Bounds on the strength of the ¹A₁ → ¹B₁ line of phosphaethyne

Phosphaethyne, HCP, is linear, in the order H–C–P along z. It has C–H = 1.08 Å and C–P = 1.54 Å. Ĥ is the Coulomb Hamiltonian of 10 electrons (12 more are frozen) in 9 orbitals: 5σ² 6σ² 7σ² 2π⁴ of Hartree–Fock (RHF) in cc-pVDZ, and the 4 virtual combinations closest to the STO-3G space. Its rounded integrals define a finite-basis problem, not the continuum one. Energies are in mEh, with totals counted from E(RHF) = −379.127 Eh. The Fock levels are 5σ −966 (52% on C), 6σ −725 (48% on C), 7σ −489 (79% on P), 2π −380 (51% on C), 3π 210 (51% on P), 8σ 475 (40% on C) and 9σ 814 (43% on C). Percentages are uncertified weights of orbitals on atoms and, below, of vectors in excitations i → a of the RHF determinant (only the largest are listed). The active orbitals are then relaxed to minimize the mean energy of the two states below (CASSCF), and keep their names.

ψ₀ is the lowest of 1436 ¹A₁ states and ψ₁ the lowest of 1308 ¹B₁ states (in C₂v), ω above it. In the full point group, either may be one component of a degenerate level. Bound T = |⟨ψ₁|Σx|ψ₀⟩|, with the sum over electrons, in bohr, and this component's oscillator strength f = ⅔ωT² (ω in Eh), given sharp floors under the next level of each symmetry. The trial pairs φ₀, φ₁ start from the determinant with RHF's occupations and its best combination of single excitations (rank 0/1), and are improved by configuration interaction up to the given excitation ranks. Bounds are rounded outwards. Widths are taken from the printed bounds; other table entries, intermediate steps and diagnostics use unrounded values.

As an exception, the bounds on f come from the printed ones on T and ω. The sines s₀ and s₁ and the margin e are rounded up.

ψ₁ is 81% 7σ → 3π and 6.5% 7σ 2π → 3π². The second levels, rounded down and proved by untimed Cholesky factorizations, are β = 123 for ¹A₁ (94% 2π → 3π) and 320 for ¹B₁ (51% 7σ 2π → 3π²). Filling the highest eigenvalues of x in these orbitals, 1.33, 0.86, 0, 0 and 0, with 10 electrons gives ‖Σx‖ ≤ 4.4.

A trial state with mean energy E and spread σ is within an angle tan θ ≤ σ/(β − E) of its target; call the resulting sines s₀ and s₁. Let t = |⟨φ₁|Σx|φ₀⟩|, and let Δ_j = √(‖Σx φ_j‖² − t²) be the size of whatever else the operator makes of φ_j. Splitting each ψ along and across its φ, Cauchy–Schwarz puts T within e = s₁Δ₀ + s₀Δ₁ + s₀s₁‖Σx‖ of t cos θ₀ cos θ₁.

At rank 5/6, tan θ₀ ≤ 32.97/(123 + 121.02) and tan θ₁ ≤ 8.006/(320 − 172.56), so s₀ = 0.134 and s₁ = 0.0543. There t = 0.7532, Δ₀ = 1.24 (55% 6σ → 3π and 29% 2π → 9σ) and Δ₁ = 1.30 (34% 7σ² → 3π² and 22% 7σ 2π → 3π 9σ). So e = 0.0543×1.24 + 0.134×1.30 + 0.134×0.0543×4.4 ≈ 0.28, and T lies between 0.9895×0.7532 − e and 0.7532 + e, in [0.47, 1.03]. Temple's corrections σ²/(β − E) are 4.46 and 0.435, which put ω in [293.1, 298.1] about E₁ − E₀ = 293.58.
trial pair | dimensions | ms | t | Δ₀ | Δ₁ | s₀ | s₁ | T | ω | f
rank 0/1 | 1/5 | 0.3 | 0.7040 | 1.42 | 1.44 | 0.962 | 1.00 | [0, 7.8] | [−15074, 1750] | ≤ 71
rank 2/3 | 78/265 | 4 | 0.7446 | 1.27 | 1.32 | 0.572 | 0.767 | [0, 4.4] | [106, 409] | [0, 5.3]
rank 3/4 | 298/678 | 40 | 0.7532 | 1.26 | 1.30 | 0.544 | 0.465 | [0, 3.2] | [245, 384] | [0, 2.7]
rank 4/5 | 751/1077 | 190 | 0.7529 | 1.24 | 1.30 | 0.164 | 0.237 | [0, 1.5] | [285, 301] | [0, 0.46]
rank 5/6 | 1163/1265 | 420 | 0.7532 | 1.24 | 1.30 | 0.134 | 0.0543 | [0.47, 1.03] | [293.1, 298.1] | [0.04, 0.22]
rank 6/7 | 1380/1305 | 530 | 0.7532 | 1.24 | 1.30 | 0.0201 | 0.0203 | [0.69, 0.81] | [293.83, 293.99] | [0.093, 0.129]

At rank 6/7, 49% of e comes from the lower state's angle alone; the upper state is 147 below its β, and the lower one 244. T's interval, of first order in the errors, is 16% of its middle wide, while ω's, of second order, is 0.054%. This space has no diffuse or outer correlating orbitals, so the real line can lie far from the model's. The starting pair gives f = 0.100, inside the enclosure.

Varying C–P, with new orbitals, rank 6/7 gives (omitting any geometry where the exact T or ω is too small, or ψ₁ is far from the starting φ₁):
C–P | upper state | s₀ | s₁ | T | ω
1.30 Å | 85% 7σ → 3π | 0.0130 | 0.00868 | [0.777, 0.840] | [322.556, 322.623]
1.54 Å | 81% 7σ → 3π | 0.0201 | 0.0203 | [0.69, 0.81] | [293.83, 293.99]
1.80 Å | 75% 7σ → 3π | 0.0422 | 0.0513 | [0.59, 0.84] | [263.31, 263.90]

The energy ω falls at each step from 1.30 Å to 1.80 Å.